A sum of squares for a compass model on an infinite three-leg ladder

Each site has a spin ½ with Pauli matrices X, Y, Z, and a string is a product of these. H is the sum of h over all shifts of the site numbers by multiples of 3. Enclose the ground-state energy per cell, e₀, for
  h = 2Y₁Y₂ + X₁X₄ + 2X₂X₃ + Z₂Z₅ + Z₃Z₆

Bounds are rounded outwards (lower ones down, upper ones up). Unless stated otherwise, percentages come from the rounded numbers as printed.

Giving each term its own lowest eigenvalue, e₀ ≥ −7. The aim is to write the energy as a constant plus squares A†A, whose means cannot be negative. H is unchanged by shifts. Average the ground state over them, and write ≃ between operators that then have equal means. In A†A, two strings with real coefficients leave a cross term only if they commute, and a relative factor i reverses that. Take
  A₁ = 5 + 6Y₄Y₅ + 3X₅X₆ + iY₁X₂Z₅ − iY₂X₃Z₅ − 5iZ₄Y₅X₇
    A₁†A₁ = 97 + 60Y₄Y₅ + 30X₅X₆ − 12Y₁X₂Y₄X₅ + 12Y₂X₃Y₄X₅ + 60X₄X₇ + 6Y₁X₂Y₅X₆ − 6Y₂X₃Y₅X₆ + 30Z₄Z₅X₆X₇ ≃ 97 + 60Y₁Y₂ + 30X₂X₃ − 12Y₁X₂Y₄X₅ + 12Y₂X₃Y₄X₅ + 60X₁X₄ + 6Y₁X₂Y₅X₆ − 6Y₂X₃Y₅X₆ + 30Z₁Z₂X₃X₄
  A₂ = 6 + 3Y₁Y₂ + 3X₂X₃ + 5Z₂Z₅ − 2iZ₂Y₄X₅ + iZ₂Y₅X₆
    A₂†A₂ = 84 + 36Y₁Y₂ + 36X₂X₃ + 60Z₂Z₅ + 12Y₁X₂Y₄X₅ − 6Y₁X₂Y₅X₆ − 12Y₂X₃Y₄X₅ + 6Y₂X₃Y₅X₆ + 20Y₄Y₅ + 10X₅X₆ ≃ 84 + 56Y₁Y₂ + 46X₂X₃ + 60Z₂Z₅ + 12Y₁X₂Y₄X₅ − 6Y₁X₂Y₅X₆ − 12Y₂X₃Y₄X₅ + 6Y₂X₃Y₅X₆
  A₃ = 6 + 11X₅X₆ − 8iZ₃X₅Y₆ + 4iZ₄Y₅X₇
    A₃†A₃ = 237 + 132X₅X₆ + 176Z₃Z₆ − 88Z₄Z₅X₆X₇ ≃ 237 + 132X₂X₃ + 176Z₃Z₆ − 88Z₁Z₂X₃X₄
Let W = 3A₁†A₁ + 3A₂†A₂ + A₃†A₃, and compare it with the energy term by term:
operator | coefficient in W | in 180h
Y₁Y₂ | 3·60 + 3·56 = 348 | 360
X₁X₄ | 3·60 = 180 | 180
X₂X₃ | 3·30 + 3·46 + 132 = 360 | 360
Z₂Z₅ | 3·60 = 180 | 180
Z₃Z₆ | 176 | 180
Y₁X₂Y₄X₅ | 3·(−12) + 3·12 = 0 | 0
Y₂X₃Y₄X₅ | 3·12 + 3·(−12) = 0 | 0
Y₁X₂Y₅X₆ | 3·6 + 3·(−6) = 0 | 0
Y₂X₃Y₅X₆ | 3·(−6) + 3·6 = 0 | 0
Z₁Z₂X₃X₄ | 3·30 − 88 = 2 | 0
1 | 3·97 + 3·84 + 237 = 780 | 0
So 180h ≃ W − 780 + 12Y₁Y₂ + 4Z₃Z₆ − 2Z₁Z₂X₃X₄. As ⟨W⟩ ≥ 0 and no string's mean exceeds 1 in size, e₀ ≥ (−780 − 12 − 4 − 2)/180 = −133/30 ≥ −4.4334.

For an upper bound, take these blocks side by side (unnormalized, with Z = 1 on ↑), repeated every six sites:
  4|↑↑↑⟩ − |↑↓↑⟩ − |↑↓↓⟩ + 4|↓↑↑⟩ + |↓↓↑⟩ − |↓↓↓⟩ on sites 1, 2 and 3, with ⟨X₁⟩ = ⟨Z₃⟩ = 8/9, ⟨Z₂⟩ = 7/9, ⟨Y₁Y₂⟩ = ⟨X₂X₃⟩ = −4/9
  |↑↑↑⟩ + |↑↑↓⟩ − 4|↑↓↓⟩ − |↓↑↑⟩ + |↓↑↓⟩ + 4|↓↓↓⟩ on sites 4, 5 and 6, with ⟨X₄⟩ = ⟨Z₆⟩ = −8/9, ⟨Z₅⟩ = −7/9, ⟨Y₄Y₅⟩ = ⟨X₅X₆⟩ = −4/9
A term's mean is the product of its parts' means in the blocks. The terms of h and of its shift by 3 give e₀ ≤ [2·(−4/9) + (8/9)·(−8/9) + 2·(−4/9) + (7/9)·(−7/9) + (8/9)·(−8/9) + 2·(−4/9) + (−8/9)·(8/9) + 2·(−4/9) + (−7/9)·(7/9) + (−8/9)·(8/9)]/2 = −107/27 ≤ −3.9629.

Hence −4.4334 ≤ e₀ ≤ −3.9629, a gap of 12% of the trial energy's depth below the spectrum's mean (at 0). A ring of 12 sites gives −4.115 (uncertified). Of the unrounded lower bound's slack in that ring, in shares rounded to add up, the squares in turn hold 31%, 13%, 42%, and the leftover terms 14%.